Solvable potentials from below for a quartic-plus-sextic potential in four dimensions

(a) A particle in four dimensions has H = −∇² + V with V = r⁶ − r⁴ (ħ²/2m = 1). E₀ < E₁ < … are its levels among radial states. Bound the first levels from below, each by its own solvable potential, and enclose the spacing E₁ − E₀.
(b) E₀ < E₁ < … are its levels with angular momentum ℓ = 3. The rest is as in (a).

Bounds are rounded outwards (lower ones down, upper ones up). Percentages and bounds on E₁ − E₀ come from the rounded numbers as printed.

(a) Here ∇²ψ = ψ″ + 3ψ′/r, with weight r³.

By the min–max principle, V ≥ V₀ + C everywhere puts each level at least C above the matching level of V₀. The best V₀ can differ for each n.

Level n = 0. The harmonic potential V₀ = 9r²/4 has levels eₙ = (3/2)(4n + 4). Since
  V − V₀ + 5/2 = r⁶ − r⁴ − 9r²/4 + 5/2 = (r² − 4/3)²(r² + 115/96) + (15/32)(r² − 8/9)² ≥ 0
min–max gives E₀ ≥ 6 − 5/2 = 7/2.

Level n = 1. The harmonic potential V₀ = 4r² has levels eₙ = 2(4n + 4). Since
  V − V₀ + 5 = r⁶ − r⁴ − 4r² + 5 = r²(r² − 3/2)² + 2(r² − 25/16)² + 15/128 ≥ 0
min–max gives E₁ ≥ 16 − 5 = 11.

Level n = 2. The harmonic potential V₀ = 9r² has levels eₙ = 3(4n + 4). Since
  V − V₀ + 113/8 = r⁶ − r⁴ − 9r² + 113/8 = (r² − 2)²(r² + 1) + 2(r² − 9/4)² ≥ 0
min–max gives E₂ ≥ 36 − 113/8 = 175/8.

Upper bounds. The eigenvalues of H on any two-dimensional subspace, its Ritz values, lie above E₀ and E₁ in turn. Take φ = r^(1/3) e^(−3r²/2) and the orthogonal χ = (r² − 7/9)φ. Matrix elements are taken as (g, Hh) = ∫(g′h′ + Vgh). Averaging over the normalized φ², ⟨rⁿ⁺²⟩/⟨rⁿ⟩ = (3n + 14)/18, so ⟨1/r²⟩ = 9/4, ⟨r²⟩ = 7/9, ⟨r⁴⟩ = 70/81, ⟨r⁶⟩ = 910/729, ⟨r⁸⟩ = 14560/6561 and ⟨r¹⁰⟩ = 276640/59049. Then
  (φ, Hφ) = ⟨r⁶ − r⁴ + 9r² − 2 + 1/(9r²)⟩ = 910/729 − 70/81 + 7 − 2 + 1/4 = 16429/2916
  (φ, Hχ) = ⟨r⁸ − 16r⁶/9 + 88r⁴/9 − 15r² + 7/3 − 7/(81r²)⟩ = 14560/6561 − 14560/6561 + 6160/729 − 35/3 + 7/3 − 7/36 = −3143/2916
  (χ, Hχ) = ⟨r¹⁰ − 23r⁸/9 + 904r⁶/81 − 2317r⁴/81 + 70r²/3 − 196/81 + 49/(729r²)⟩ = 276640/59049 − 334880/59049 + 822640/59049 − 162190/6561 + 490/27 − 196/81 + 49/324 = 323155/78732
  ‖χ‖² = ⟨r⁴ − 14r²/9 + 49/81⟩ = 70/81 − 98/81 + 49/81 = 7/27
The Ritz values solve (E − 16429/2916)(E − 46165/2916) = 1411207/314928, so E₀ ≤ 31297/2916 − √((413/81)² + 1411207/314928) < 5.3 and E₁ ≤ 31297/2916 + √((413/81)² + 1411207/314928) < 16.3.

So 3.5 ≤ E₀ ≤ 5.3 and 11.0 ≤ E₁ ≤ 16.3, which gives 5.7 ≤ E₁ − E₀ ≤ 12.8. Numerically (not certified) the levels are 5.10, 15.74 and 29.83, so the lower bounds 3.5, 11.0 and 21.8 miss by 15%, 45% and 75% of the first spacing.

(b) Writing ψ = r³Yf(r), with Y a spherical harmonic, makes f a radial function in 10 dimensions, with ∇²f = f″ + 9f′/r and weight r⁹.

Level n = 0. The harmonic potential V₀ = 25r²/4 has levels eₙ = (5/2)(4n + 10). Since
  V − V₀ + 26/3 = r⁶ − r⁴ − 25r²/4 + 26/3 = (r² − 11/6)²(r² + 5/3) + (r² − 7/4)² + 1/432 ≥ 0
min–max gives E₀ ≥ 25 − 26/3 = 49/3.

Level n = 1. The harmonic potential V₀ = 9r² has levels eₙ = 3(4n + 10). Since
  V − V₀ + 113/8 = r⁶ − r⁴ − 9r² + 113/8 = (r² − 2)²(r² + 1) + 2(r² − 9/4)² ≥ 0
min–max gives E₁ ≥ 42 − 113/8 = 223/8.

Level n = 2. The harmonic potential V₀ = 16r² has levels eₙ = 4(4n + 10). Since
  V − V₀ + 185/6 = r⁶ − r⁴ − 16r² + 185/6 = (r² − 8/3)²(r² + 13/3) + 1/54 ≥ 0
min–max gives E₂ ≥ 72 − 185/6 = 247/6.

Upper bounds. Take φ = r e^(−2r²) and the orthogonal χ = (r² − 3/2)φ. Averaging over the normalized φ², ⟨rⁿ⁺²⟩/⟨rⁿ⟩ = (n + 12)/8, so ⟨1/r²⟩ = 4/5, ⟨r²⟩ = 3/2, ⟨r⁴⟩ = 21/8, ⟨r⁶⟩ = 21/4, ⟨r⁸⟩ = 189/16 and ⟨r¹⁰⟩ = 945/32. Then
  (φ, Hφ) = ⟨r⁶ − r⁴ + 16r² − 8 + 1/r²⟩ = 21/4 − 21/8 + 24 − 8 + 4/5 = 777/40
  (φ, Hχ) = ⟨r⁸ − 5r⁶/2 + 35r⁴/2 − 40r² + 15 − 3/(2r²)⟩ = 189/16 − 105/8 + 735/16 − 60 + 15 − 6/5 = −63/40
  (χ, Hχ) = ⟨r¹⁰ − 4r⁸ + 85r⁶/4 − 297r⁴/4 + 93r² − 27 + 9/(4r²)⟩ = 945/32 − 189/4 + 1785/16 − 6237/32 + 279/2 − 27 + 9/5 = 1059/80
  ‖χ‖² = ⟨r⁴ − 3r² + 9/4⟩ = 21/8 − 9/2 + 9/4 = 3/8
The Ritz values solve (E − 777/40)(E − 353/10) = 1323/200, so E₀ ≤ 2189/80 − √((127/16)² + 1323/200) < 19.1 and E₁ ≤ 2189/80 + √((127/16)² + 1323/200) < 35.8.

So 16.3 ≤ E₀ ≤ 19.1 and 27.8 ≤ E₁ ≤ 35.8, which gives 8.7 ≤ E₁ − E₀ ≤ 19.5. Numerically (not certified) the levels are 18.88, 35.14 and 53.65, so the lower bounds 16.3, 27.8 and 41.1 miss by 16%, 45% and 77% of the first spacing.